Pairing of 10 active electrons in shells of a circular disc: quasi-spin bounds

Above one frozen level, the model keeps six levels at ε = 0, 1.1, 1.5, 2.6, 3.4, 4.3 (in model units), with room for Ω = 2, 2, 1, 2, 2, 2 time-reversed pairs. All 10 electrons are paired (seniority 0). With p_j pairs in level j, and S₊ = Σ S_j₊ creating a pair in any state,
H = 2.2 p₂ + 3 p₃ + 5.2 p₄ + 6.8 p₅ + 8.6 p₆ − G S₊S₋, G = 0.4.
Bound the lowest energy E in this sector.

Bounds are rounded outwards (lower ones down, upper ones up), and the terms that go into them to the safe side. Gaps come from the printed numbers, unless stated otherwise.

The levels are quasi-spins 1, 1, 1/2, 1, 1, 1, with S_j₊S_j₋ = p_j(Ω_j − p_j + 1). The Fermi sea p = (2, 2, 1, 0, 0, 0) gives E ≤ 7.4 − 0.4·(2·1 + 2·1 + 1·1) = 5.4. The total quasi-spin is ≤ 11/2, so its Casimir gives S₊S₋ ≤ 5·7 = 35 and E ≥ 7.4 − 0.4·35 = −6.6. The state φ that attains 35 fills each level to 5/11, and has energy (5/11)·48.6 − 14 ≤ 8.091.

Schur complement. The state φ draws 5 of 11 places without replacement, so its energy variance is (5·6/10)·[313.16/11 − (48.6/11)²] ≤ 26.8463. Orthogonal to φ the quasi-spin is ≤ 9/2, so S₊S₋ ≤ 4·6 and H ≥ 7.4 − 0.4·24 = −2.2. With φ's energy rounded down, the lower root of (8.0909 − E)(−2.2 − E) = 26.8463 gives E ≥ −4.357.

Cauchy–Schwarz. With weights w = 0.21, 0.23, 0.16, 0.17, 0.13, 0.1 of sum 1, S₊S₋ ≤ Σ S_j₊S_j₋/w_j, so H ≥ Σ f_j(p_j) with convex f_j:
f₁ = −(0.4/0.21) p(3 − p), increments −3.810, 0
f₂ = 2.2 p − (0.4/0.23) p(3 − p), increments −1.278, 2.200
f₃ = 3 p − (0.4/0.16) p(2 − p), increments 0.500
f₄ = 5.2 p − (0.4/0.17) p(3 − p), increments 0.494, 5.200
f₅ = 6.8 p − (0.4/0.13) p(3 − p), increments 0.646, 6.800
f₆ = 8.6 p − (0.4/0.1) p(3 − p), increments 0.600, 8.600
The 5 smallest increments end at 0.500 (next: 0.600) and give p = (2, 1, 1, 1, 0, 0), so E ≥ −3.8096 − 1.2783 + 0.5 + 0.4941 + 0 + 0 ≥ −4.094.

Two-level pieces. Write H as a sum of five pieces, each with one step of the spectrum and a share of G, so that E is at least the sum of their minima. With q pairs above level k, a piece is tridiagonal in q, for two quasi-spins that Perron–Frobenius makes maximal.
k | piece | quasi-spins | q | lowest ≥
1 | 2.2 q − 0.048 S₊S₋ | 1, 9/2 | 3 to 5 | 5.4428
2 | 0.8 q − 0.06 S₊S₋ | 2, 7/2 | 1 to 5 | −0.2240
3 | 2.2 q − 0.188 S₊S₋ | 5/2, 3 | 0 to 5 | −2.3616
4 | 1.6 q − 0.1 S₊S₋ | 7/2, 2 | 0 to 4 | −1.9804
5 | 1.8 q − 0.004 S₊S₋ | 9/2, 1 | 0 to 2 | −0.1005
Piece 1 has diagonal (5.496, 7.552, 9.8) and off-diagonal −0.048·(√48, √50). Shifted by −5.4428, its pivots are 0.0532, 0.0304, 0.57 > 0.
Piece 2 has diagonal (0.14, 0.52, 1.14, 2, 3.1) and off-diagonal −0.06·(√48, √90, √96, √60). Shifted by 0.2240, its pivots are 0.364, 0.269, 0.161, 0.0743, 0.42 > 0.
Piece 5 has diagonal (−0.1, 1.696, 3.508) and off-diagonal −0.004·(√50, √48). Shifted by 0.1005, its pivots are 0.000500, 0.197, 3.6 > 0.
Summing all five, E ≥ 0.776.

Barta. No off-diagonal element of H is positive, so E is at least the least local energy Hψ/ψ of any ψ > 0. With the amplitude Π x_j^p_j on each placement of the 5 pairs, Hψ/ψ = Σ 2ε_j p_j − G[5 + (Σ p_j/x_j)(Σ (Ω_j − p_j) x_j)]. For x = 1, 0.892, 0.824, 0.394, 0.322, 0.261, the five lowest of the 96 fillings p and the highest are
(2, 2, 0, 1, 0, 0): 9.6 − 0.4·(5 + 6.7803·2.384) ≥ 1.134
(2, 2, 1, 0, 0, 0): 7.4 − 0.4·(5 + 5.4558·1.954) ≥ 1.135
(2, 0, 0, 2, 1, 0): 17.2 − 0.4·(5 + 10.18174·3.452) ≥ 1.141
(2, 1, 0, 2, 0, 0): 12.6 − 0.4·(5 + 8.1973·2.882) ≥ 1.150
(0, 0, 0, 2, 1, 2): 34.4 − 0.4·(5 + 15.8446·4.93) ≥ 1.154
(0, 2, 1, 0, 0, 2): 24.6 − 0.4·(5 + 11.1186·3.432) ≥ 7.336
So E ≥ 1.134.

The projected BCS state (S₁₊ + 0.65 S₂₊ + 0.53 S₃₊ + 0.27 S₄₊ + 0.19 S₅₊ + 0.14 S₆₊)⁵|0⟩/5! has a squared norm of about 0.240, the t⁵ coefficient of (1 + t)² (1 + 0.4225 t)² (1 + 0.2809 t) (1 + 0.0729 t)² (1 + 0.0361 t)² (1 + 0.0196 t)². It has ⟨p⟩ ≈ 1.77, 1.51, 0.662, 0.567, 0.309, 0.175 and, from unrounded values, Σ 2ε_j⟨p_j⟩ ≤ 11.87178 and ⟨S₊S₋⟩ ≥ 23.3392, so E ≤ 11.87178 − 0.4·23.3392 ≤ 2.5361. Barta's least and greatest local energies Hψ/ψ for a converged ψ > 0 (96 components, 20 ms) give 2.5025 ≤ E ≤ 2.5026, with ⟨p⟩ ≈ 1.78, 1.52, 0.669, 0.560, 0.303, 0.172. That upper bound is a gain of 2.8974 on the sea, of which this projected state misses 1.2%.

The column G = 0.4 gives the gap from each lower bound above to 2.5026, as a share of that gain. The other two use their own gains, and retuned, unrounded bounds.
method | G = 0.1 | G = 0.4 | G = 1.6 | time
Casimir | 3588% | 314% | 38% | <1 ms
Schur | 4387% | 237% | 6.9% | <1 ms
Cauchy–Schwarz | 1418% | 228% | 92% | 40 ms
two-level pieces | 190% | 60% | 2.5% | 0.1 s
Barta | 259% | 47% | 2.1% | 40 ms